Size consistency of a 2-RDM bound: the π electrons of the radical C=C[S], far from 4 electrons in 4 orbitals of uracil with its C6–O7 bond stretched to 1.80 Å

A. The radical C₂H₃S (SMILES C=C[S], with its heavy atoms numbered from the left). Bond lengths in Å: C1–C2 1.34. We keep 3 electrons in 3 localized ROHF/6-31G* orbitals of the doublet, and freeze the other 28. Filled in the mean field: 1 = π(C1–C2). Half filled: 2 = p(C1) − p(S). Empty: 3 = π*(C1–C2).

B. Uracil (C₄H₄N₂O₂, SMILES O=c1cc[nH]c(=O)[nH]1, with its heavy atoms numbered from the left), with its C6–O7 bond stretched from 1.20 to 1.80 Å. It lies in the xy plane. Bond lengths in Å: C6–N8 1.37. We keep 4 electrons in 4 localized RHF/6-31G orbitals, and freeze the other 54. Filled in the mean field: 4 = σ(C6–O7), 5 = p(O7). Empty: 6 = πz*(C6–N8), 7 = σ*(C6–O7).

H = Σ h_pq E_pq + ½ Σ (pq|rs)(E_pq E_rs − δ_qr E_ps), where E_pq = a_p†a_q + b_p†b_q, and a and b annihilate up and down electrons. Our bounds are for this finite model, defined by these rounded integrals, with h_pq = h_qp, (pq|rs) = (qp|rs) = (rs|pq) and all others zero. All energies are in millihartree.
h11 = −1104, h22 = −892, h33 = −763, h44 = −2096, h55 = −2044, h66 = −1238, h77 = −1877, h12 = 10, h13 = 60, h23 = −26, h47 = 237
(11|11) = 419, (11|22) = 277, (11|33) = 437, (22|22) = 412, (22|33) = 267, (33|33) = 487, (44|44) = 619, (44|55) = 439, (44|66) = 457, (44|77) = 541, (55|55) = 753, (55|66) = 268, (55|77) = 624, (66|66) = 514, (66|77) = 360, (77|77) = 678
(12|12) = 51, (13|13) = 117, (23|23) = 35, (45|45) = 16, (46|46) = 46, (47|47) = 156, (56|56) = 2, (57|57) = 31, (67|67) = 19
(11|12) = 48, (11|13) = −33, (11|23) = 23, (22|12) = −58, (22|13) = −9, (22|23) = −40, (33|12) = 65, (33|13) = −17, (33|23) = 40, (44|47) = 63, (55|47) = −159, (66|47) = 108, (77|47) = −103
(12|13) = 20, (12|23) = 35, (13|23) = 41, (45|57) = −18, (46|67) = 28

A and B are so far apart that they don't interact, but we treat them as one system, with one electron added, so N = 8. Does the error of a lower bound add over the two, and how cheaply can we bound the energy E of the lowest singlet to within 0.4, using no density matrix that covers a whole molecule? The variational 2-RDM (two-electron reduced density matrix) lower bound, or bootstrap, is a semidefinite program. Its unknowns are the one- and two-body moments (expectation values), and it minimizes ⟨H⟩ under conditions that the true state meets. The moments that it finds, the minimizer, need not be those of any state. They can be taken real, and averaged over spin rotations, the changes of orbitals' signs that leave H unchanged and a common phase of A's orbitals. We start with the sum rules ⟨N⟩ = 8, ⟨E_pq N⟩ = 8⟨E_pq⟩ and ⟨S²⟩ = 0, and with ⟨O†O⟩ ≥ 0 for every O that removes two electrons (the P condition), adds two (Q) or moves one (G). At each step we try further conditions, going on to larger ones, up to a limit, if none gains much. We shortlist them by their results, and from that list keep the cheapest that meets the target, or else the cheapest that gains at least half as much as the best.

For orbital 1, say, α1 = a1†a1, β1 = b1†b1, α1′ = 1 − α1, n1 = E11, m1 = 2 − n1, S1 is its spin, and z1, s1 and d1 project on zero, single and double occupation. A configuration lists the number of electrons in each orbital. The upper bound comes from a trial state, here the lowest singlet eigenvector, at −7399.037. Its main configurations, with their weights rounded down, are 2202200 91.9%, 2112200 2.3%, 0222200 1.9%, 2200202 1.6%, 1122200 0.73%, 2202002 0.43%. Numbers are computed in floating point unless they are called proved. Proved bounds are rounded outwards. Unproved energies and gains can be off by 1 in their last digit, as we round them so that they add up. Working uses the printed numbers, an expectation value given without working uses the unrounded moments, and a 0 may be a small number rounded.

The best way to share the electrons is A with 4 electrons and spin 0, at −2190.205, and B with 4 electrons and spin 0, at −5208.832. On each alone, P, Q and G leave gaps of 0.000 and 4.147, which add up to 4.147. H has no terms that link A and B, so equally good minimizers can differ in the moments that do, and a difference or violation there may cost no energy.

Step 1. P, Q and G give −7421.074, which leaves a gap of 22.037. We show a few of the moments, rounded, in units of 10⁻³. We mostly pick ones that differ a lot from the trial state's, or that a test below depends on.
moment | meaning | trial state | minimizer
m2 | holes in orbital 2 | 38 | 281
n6 | electrons in πz*(C6–N8) of B | 4 | 228
z4 | σ(C6–O7) of B empty | 19 | 36
m2n3 | holes in orbital 2 times electrons in π*(C1–C2) of A | 52 | 182
m4n6 | holes in σ(C6–O7) of B times electrons in πz*(C6–N8) of B | 7 | 112
S4·S6 | spin correlation of σ(C6–O7) of B and πz*(C6–N8) of B | 0 | 10
E74 | an electron from σ(C6–O7) of B to σ*(C6–O7) of B | −49 | −77
Against the trial state, the minimizer changes the terms of H that move no electrons by +32.45. Among the others, it saves most on moving an electron from σ(C6–O7) of B to σ*(C6–O7) of B (−26.27).

From the trial state to the minimizer, A's mean number of electrons goes 4.0000 → 3.7703, its variance 0.0000 → 0.0389 and its squared spin 0.0000 → 0.1434. A's energy changes by −19.399, and B's by −2.638.

At each step we separately build a bound on each molecule's own energy, and may reserve a numbered test for one of them, even if other kinds of test promise more. To find the other numbered tests, we scan thousands of simple inequalities at the minimizer, and pick a few that it breaks, favouring short ones with a large estimated gain.

(1) The spin of πz*(C6–N8) of B can couple to σ(C6–O7) of B only while that holds one electron, and S4·S6 is −¾ in a singlet and ¼ in a triplet. So S4·S6 ≤ ¼ s4.
⟨¼ s4 − S4·S6⟩ = ¼(6) − 10 = −8.5, which is impossible. The trial state gives 0.4.

(2) X = m1 + m2 − n3, or 4 less the electrons in molecule A, takes integer values, so X² ≥ X.
⟨X⟩ = ⟨m1 + m2 − n3⟩ = 82 + 281 − 133 = 230
⟨X²⟩ = ⟨m1 + m2 + n3 + 2 z1 + 2 z2 + 2 d3 + 2 m1m2 − 2 m1n3 − 2 m2n3⟩ = 82 + 281 + 133 + 2(32) + 2(11) + 2(45) + 2(29) − 2(137) − 2(182) = 92
⟨½X(X − 1)⟩ = ½(92) − ½(230) = −69, which is impossible. The trial state gives 0.

(3) Let F be the part of H on molecule B.
Diagonalizing it for each number of electrons and spin that can occur there, and rounding down to eighths, shows that F is at least: (0, 0) 0, (1, ½) −2247.625, (2, 0) −3876, (2, 1) −3739.5, (3, ½) −4863.875, (3, 3/2) −4616, (4, 0) −5208.875, (4, 1) −5119.875, (4, 2) −4836, (5, ½) −5083.25, (5, 3/2) −4927.125, (6, 0) −4478.125, (6, 1) −4413.125, (7, ½) −3390.125, (8, 0) −1730.
With X = n4 + n5 + n6 + n7 − 4, it follows that F ≥ L = −5209.25 + 126 X. This is a subsystem constraint.
As plain numbers, the minimizer has ⟨F⟩ = −5211.47 and ⟨X⟩ = 0.2297, so ⟨F − L⟩ = −5211.47 + 5209.25 − 126(0.2297) ≈ −31.16, which is impossible. The trial state gives 0.42.

Erdahl's T1 condition is ⟨O†O + OO†⟩ ≥ 0 for any sum O of products of three annihilators. The three-body terms cancel. T2 is like T1, but for products of a creator followed by two annihilators. T2′ extends T2 by letting each of its two squares add its own single annihilators, on any of the same orbitals, to O. Braces limit O to some orbitals. Three sets in braces give the orbitals for each of O's three factors. Doublet or quartet limits O to that spin. We can ask that a few orbitals have a positive reduced density matrix, with only the electron numbers and spins that the other orbitals can complete. Its higher moments are new unknowns, shared with any other condition on those orbitals.
A condition's cost is its number of Lagrange multipliers: one for an equation or inequality, and r(r + 1)/2 for each spin block with r rows, which makes 3724 for P, Q and G. Its least eigenvalue is that of its matrix at the current minimizer, in the moments' units, with a row for each distinct product of operators. Its gain is the rise in the bound when we add it and solve again. A density matrix has a row for each allowed state. Higher moments are chosen to make the least eigenvalue as large as possible, even where kept conditions share them.
We usually include T1 or T2 on one whole molecule, drawn at random. To search for good orbitals for another condition, we estimate the gains of many choices, solve with up to three of the most promising, and list the best. Other candidates may just take the orbitals of a numbered test. In all we solve with 20 conditions, and list 11.
condition | cost | least eigenvalue | gain
(2) alone | 1 | – | 16.570
(1) alone | 1 | – | 0.570
(3) alone | 1 | – | 21.306
(2) for every choice of orbitals | 35 | – | 16.629
(1) for every choice of orbitals | 42 | – | 0.571
density matrix of {4,6,7} | 105 | −1.8 | 14.505
doublet T2 on {2,3,4,7}†{4}{4,6,7} | 210 | −24 | 2.626
T1 on {1,2,3,6} | 220 | −26 | 15.288
T2 on {1,2,3} | 423 | −7.4 | 1.875
T2′ on {2,4,6}†{4,6,7}{4,6,7} | 675 | −24 | 9.912
T2 on {2,4,6}†{4,5}{5,6,7} | 681 | −19 | 5.889
We keep (3) alone, and the gap falls to 0.731.

Step 2. The unit is now 10⁻⁴.
moment | meaning | trial state | minimizer
m5 | holes in p(O7) of B | 92 | 986
m2n3 | holes in orbital 2 times electrons in π*(C1–C2) of A | 522 | 648
m4m5 | holes in σ(C6–O7) of B times holes in p(O7) of B | 1 | 887
S5·S6 | spin correlation of p(O7) of B and πz*(C6–N8) of B | 0 | −486
E74 | an electron from σ(C6–O7) of B to σ*(C6–O7) of B | −490 | −643

A's mean number of electrons goes 4.0000 → 3.9876, its variance 0.0000 → 0.0025 and its squared spin 0.0000 → 0.0085. A's energy changes by −1.8712, and B's by +1.1406.

(4) X = α1′ + α2′ − α3 takes integer values, so X(X − 1) ≥ 0.
⟨½X(X − 1)⟩ = ⟨α3 + α1′α2′ − α1′α3 − α2′α3⟩ = 454 + 11 − 254 − 224 = −13, which is impossible. The trial state gives 0.

(5) An orbital that is empty or doubly occupied acts as a spin ½ (Anderson's pseudospin), which adding a pair flips. W = ¼[(n4 − 1)(n5 − 1) + (E45² + E54²)] is a product of the pseudospins of σ(C6–O7) of B and p(O7) of B. It is ¼ or −¾ if neither is singly occupied, and otherwise 0. So W ≤ ¼(1 − s5).
⟨¼(1 − s5) − W⟩ = ⟨¼ m4 + ½ z5 − ¼ m4m5 − ½ E54²⟩ = ¼(865) + ½(95) − ¼(887) − ½(309) = −112.5, which is impossible. The trial state gives 34. Mixing in 112.5/146.5 ≈ 77% of the trial state would repair it, so alone it can close at most that much of the gap.

We solve with 19 conditions, and list 10.
condition | cost | least eigenvalue | gain
(4) alone | 1 | – | 0.135
(5) alone | 1 | – | 0.000
(2) for every choice of orbitals | 35 | – | 0.256
(5) for every choice of orbitals | 42 | – | 0.000
density matrix of {4,6,7} | 105 | −18 | 0.000
doublet T2 on {4,7}†{4,7}{5,6} | 136 | −111 | 0.000
T1 on {1,2,3,5} | 220 | −25 | 0.313
T1 on {4,5,6,7} | 220 | −136 | 0.000
T2′ on {4,6}†{4,7}{4,6,7} | 274 | −141 | 0.000
T2 on {4,6,7}†{4,7}{4,5,6} | 681 | −111 | 0.000
The last addition has cut the gain of the density matrix of {4,6,7} from 14.505 to 0.000. We keep (2) for every choice of orbitals, and the gap falls to 0.475.

Step 3.
moment | meaning | trial state | minimizer
m5 | holes in p(O7) of B | 92 | 836
m4m5 | holes in σ(C6–O7) of B times holes in p(O7) of B | 1 | 783
S5·S6 | spin correlation of p(O7) of B and πz*(C6–N8) of B | 0 | −406
E74 | an electron from σ(C6–O7) of B to σ*(C6–O7) of B | −490 | −603
E74² | a pair from σ(C6–O7) of B to σ*(C6–O7) of B | −2591 | −3380

A's mean number of electrons goes 4.0000 → 3.9994, its variance 0.0000 → 0.0006 and its squared spin 0.0000 → 0.0002. A's energy changes by −0.1345, and B's by −0.3406.

(6) This tests the amplitude for moving a pair from σ(C6–O7) of B to p(O7) of B with the T2 operators u = b5†b4a6, v = a4†a5a6 and w = b6†b4a5, writing (u,v) for ⟨u†v + vu†⟩.
(u,u) = ⟨β4β5′α6 + β4′β5α6′⟩ = ⟨β4′ − β4′β5′ − β4′α6 + β5′α6⟩ = 393 − 188 − 225 + 33 = 13
(v,v) = ⟨α4′α5α6 + α4α5′α6′⟩ = ⟨α5′ − α4′α5′ + α4′α6 − α5′α6⟩ = 418 − 188 + 205 − 304 = 131
(w,w) = ⟨β4α5β6′ + β4′α5′β6⟩ = ⟨1 − β4′ − α5′ − β6 + β4′α5′ + β4′β6 + α5′β6⟩ = 10000 − 393 − 418 − 327 + 204 + 205 + 33 = 9304
(u,v) = ⟨a5†b5†b4a4⟩ = 160
(u,w) = ⟨−a6†b6†b5a5⟩ = −111
(v,w) = ⟨−a6†b6†b4a4⟩ = 725
For O = 12u − 10v + w, (O,O) = 144(13) + 100(131) + 9304 − 240(160) + 24(−111) − 20(725) = −31288, which is impossible. The trial state gives 12242.

We solve with 21 conditions, and list 10.
condition | cost | least eigenvalue | gain
(6) with any coefficients | 6 | −127 | 0.000
density matrix of {4,5,7} | 105 | −18 | 0.008
T1 on {4,5,6,7} | 220 | −131 | 0.002
T2 on {4,5,6}†{4,5}{5,6} | 276 | −131 | 0.000
T2 on {4,7}†{4,7}{5,6,7} | 308 | −106 | 0.000
T2′ on {4,6}†{4,6,7}{4,6,7} | 321 | −124 | 0.000
doublet T2 on {4,5,7}†{4,7}{4,5,6,7} | 666 | −187 | 0.000
T1 on {1,4,5,6,7} | 875 | −131 | 0.002
density matrix of {2,4,5,7} | 902 | −5.5 | 0.008
T2′ on {4,5,7}†{4,5,6,7}{4,5,6,7} | 1767 | −323 | 0.176
We keep T2′ on {4,5,7}†{4,5,6,7}{4,5,6,7}, and the gap falls to 0.299.

In place of our additions, the density matrices of {1,2,3} and {4,5,6,7} would treat each molecule exactly, cost 1007 and leave 0.000. Since H conserves A's number of electrons, we could also fix it with further sum rules, and take the least of the bounds for all possible numbers. For those nearest the trial state's, P, Q and G alone then give −7295.079 for 3, −7403.213 for 4 and −6531.494 for 5.

Our three additions cost 1803, and meet the target. Leaving out each addition in turn would lose 0.019, 0.432 and 0.176. So (3), the costliest that the target can spare, could now be dropped, which would save 1 and leave a gap of 0.318. For comparison, P, Q and G would leave 1.387 with all of T1 at a cost of 6958, or 1.547 with all of T2′ at a cost of 74781.

For the conditions that we kept, the Lagrange multipliers write H as a constant plus terms with nonnegative expectation values (a sum-of-squares certificate, too long to print). Rounding them and the trial state, checking in exact arithmetic and rounding the result outwards proves −7399.337 ≤ E ≤ −7399.037.
Evaluating the certificate in the trial state shows where the remaining gap is, rounded so as to add up: 0.090 in P, 0.019 in Q, 0.093 in G, 0.077 in (3) and 0.020 in T2′ on {4,5,7}†{4,5,6,7}{4,5,6,7}. The other condition has under 0.001.